Classical Heisenberg spins on the flattened diamond lattice, with J₁, J₂ and J₄

The infinite flattened diamond lattice has sites (0,0,0), (1,1,1), repeated with periods (0,0,4), (2,0,2) and (0,2,2), with metric R² = 7x² + 7y² + z². Each site has a classical unit vector S in three dimensions, and H = Σ J Sᵢ·Sⱼ, counting each pair once, with couplings labelled by symmetry class.

class | R² | example | pairs per site
1 | 15 | (0,0,0) to (1,1,1) | 2
2 | 16 | (0,0,0) to (0,0,4) | 1
4 | 32 | (0,0,0) to (2,0,2) | 4

Bound the ground-state energy per site, E₀, for (J₁, J₂, J₄) = (8, 2, 3), (−4, 4, 1), (2, 1, −1) and (6, −1, 3).

Decimal bounds are rounded outwards (lower ones down, upper ones up). Gaps come from the printed bounds.

The Luttinger–Tisza method relaxes |S| = 1 on every site to ⟨|S|²⟩ = 1 on average. The energy is then a quadratic form in Fourier modes, so E₀ ≥ min λ(k), where λ is the lowest eigenvalue of Λ = ½ Σ J e^(ik·r), summed over the separations r from one sublattice to another. Here k·r = ux + vy + wz, and the sublattices are those of (0,0,0) and (1,1,1). The nonzero upper entries are
Λ₁₁ = Λ₂₂ = J₂ cos 4w + 2J₄(cos 2u cos 2w + cos 2v cos 2w)
Λ₁₂ = 2J₁(cos u cos v cos w − i sin u sin v sin w)

Symmetric points of the zone, with some exact eigenvalues, are:
k₁ = (0°, 0°, 0°): J₂ + 4J₄ − 2J₁, 2J₁ + J₂ + 4J₄
k₂ = (90°, 0°, 0°): J₂ (×2)
k₃ = (90°, 0°, 45°): −J₂ (×2)
k₄ = (45°, 45°, 45°): −J₁ − J₂, J₁ − J₂
k₅ = (90°, 90°, 0°): J₂ − 4J₄ (×2)

For (8, 2, 3), in terms of each class's mean C = ⟨Sᵢ·Sⱼ⟩, the energy per site is E = 16C₁ + 2C₂ + 12C₄ ≥ −30. A squared sum of the spins a, b, c, … of a cluster is never negative, and averaging it over the cluster's symmetry images constrains these means. Brackets give the classes of its pairs. Elaborate squares can do better than simple ones, but are listed only where they match the best bound from λ.
On the triangle a (0,0,0), b (2,0,2), c (0,0,4) [ac in class 2; ab, bc in 4], L₁ = ⟨|a + b + c|²⟩ = 3 + 2C₂ + 4C₄ ≥ 0.
On the triangle a (0,0,0), b (1,1,1), c (2,0,2) [ab, bc in 1; ac in 4], L₂ = ⟨|a + b + c|²⟩ = 3 + 4C₁ + 2C₄ ≥ 0. So E + 15 = L₁ + 4L₂ ≥ 0.
In floating point, λ = −2, 2, −2, −10, −10 at the symmetric points. The least found is −15, at k = (90°, 90°, 30°).
Coplanar spins at azimuth k·r + φ on the site at r (one φ for each sublattice), with k = (180°, 0°, 60°), φ = (0°, 0°), all at polar angle 90° (as whenever none is given), have C = (−1/2, −1/2, −1/2) and E = −15. So E₀ = −15. Relative to the size of the upper bound, the gaps were 100% (bonds) and 0 (squares). The lower bound used only ⟨|S|²⟩ = 1, so it holds for every mode. The uniform mode has eigenvalue 30, so at magnetization M, E ≥ −15 + 45M², and a field h ≥ 90, which adds −hM, saturates the spins.

For (−4, 4, 1), E = −8C₁ + 4C₂ + 4C₄ ≥ −16.
On the sites of L₂, L₃ = ⟨|a − b + c|²⟩ = 3 − 4C₁ + 2C₄ ≥ 0. So E + 10 = 2L₃ + 4(1 + C₂) ≥ 0.
Here λ = 0, 4, −4, −8, 0 at the symmetric points. The least found is −9.6962, at k = (0°, 0°, 46.9°). A grid of N steps along each reciprocal period misses at most B(2π/N)²/8, where B sums bounds on Λ's second derivatives in those phases. With B = 31/2, the grids N = 8, 64, 8192 (refined only where needed, in interval arithmetic) have the least λ = −9.6569, −9.6898, −9.69615, and so prove E₀ ≥ −10.9, −9.709, −9.6962, in 0.1 s.
Coplanar spins with k = (0°, 0°, 46.9°), φ = (0°, 0°) have C = (0.68327, −0.99122, −0.06627) and E ≤ −9.6961. So −9.6962 ≤ E₀ ≤ −9.6961. The gaps were 65% (bonds), 3.1% (squares) and 0.0010% (Luttinger–Tisza, all from the grid and rounding).

For (2, 1, −1), E = 4C₁ + C₂ − 4C₄ ≥ −9.
On the sites of L₁, ⟨|a − 2b + c|²⟩ = 6 + 2C₂ − 8C₄, so L₄ = 3 + C₂ − 4C₄ ≥ 0. So E + 7 = L₄ + 4(1 + C₁) ≥ 0.
Here λ = −7, 1, −1, −3, 5 at the symmetric points. The least found is −7, at k₁.
Collinear spins with k = (0°, 0°, 0°), φ = (0°, 180°) have C = (−1, 1, 1) and E = −7. So E₀ = −7. The gaps were 29% (bonds) and 0 (squares).

For (6, −1, 3), E = 12C₁ − C₂ + 12C₄ ≥ −25. Better, E + 16 = 3L₂ + (1 − C₂) + 6(1 + C₄) ≥ 0.
Here λ = −1, −1, 1, −5, −13 at the symmetric points. The least found is −14.1353, at k = (90°, 90°, 11°). With B = 109/4, the grids N = 8, 64, 8192 have the least λ = −13.2458, −14.1347, −14.13525, and so prove E₀ ≥ −15.4, −14.168, −14.1353.
Coplanar spins with k = (0°, 0°, 101°), φ = (0°, 0°) have C = (−0.19081, 0.71934, −0.92718) and E ≤ −14.1352. So −14.1353 ≤ E₀ ≤ −14.1352. The gaps were 77% (bonds), 13% (squares) and 0.00071% (Luttinger–Tisza, all from the grid and rounding).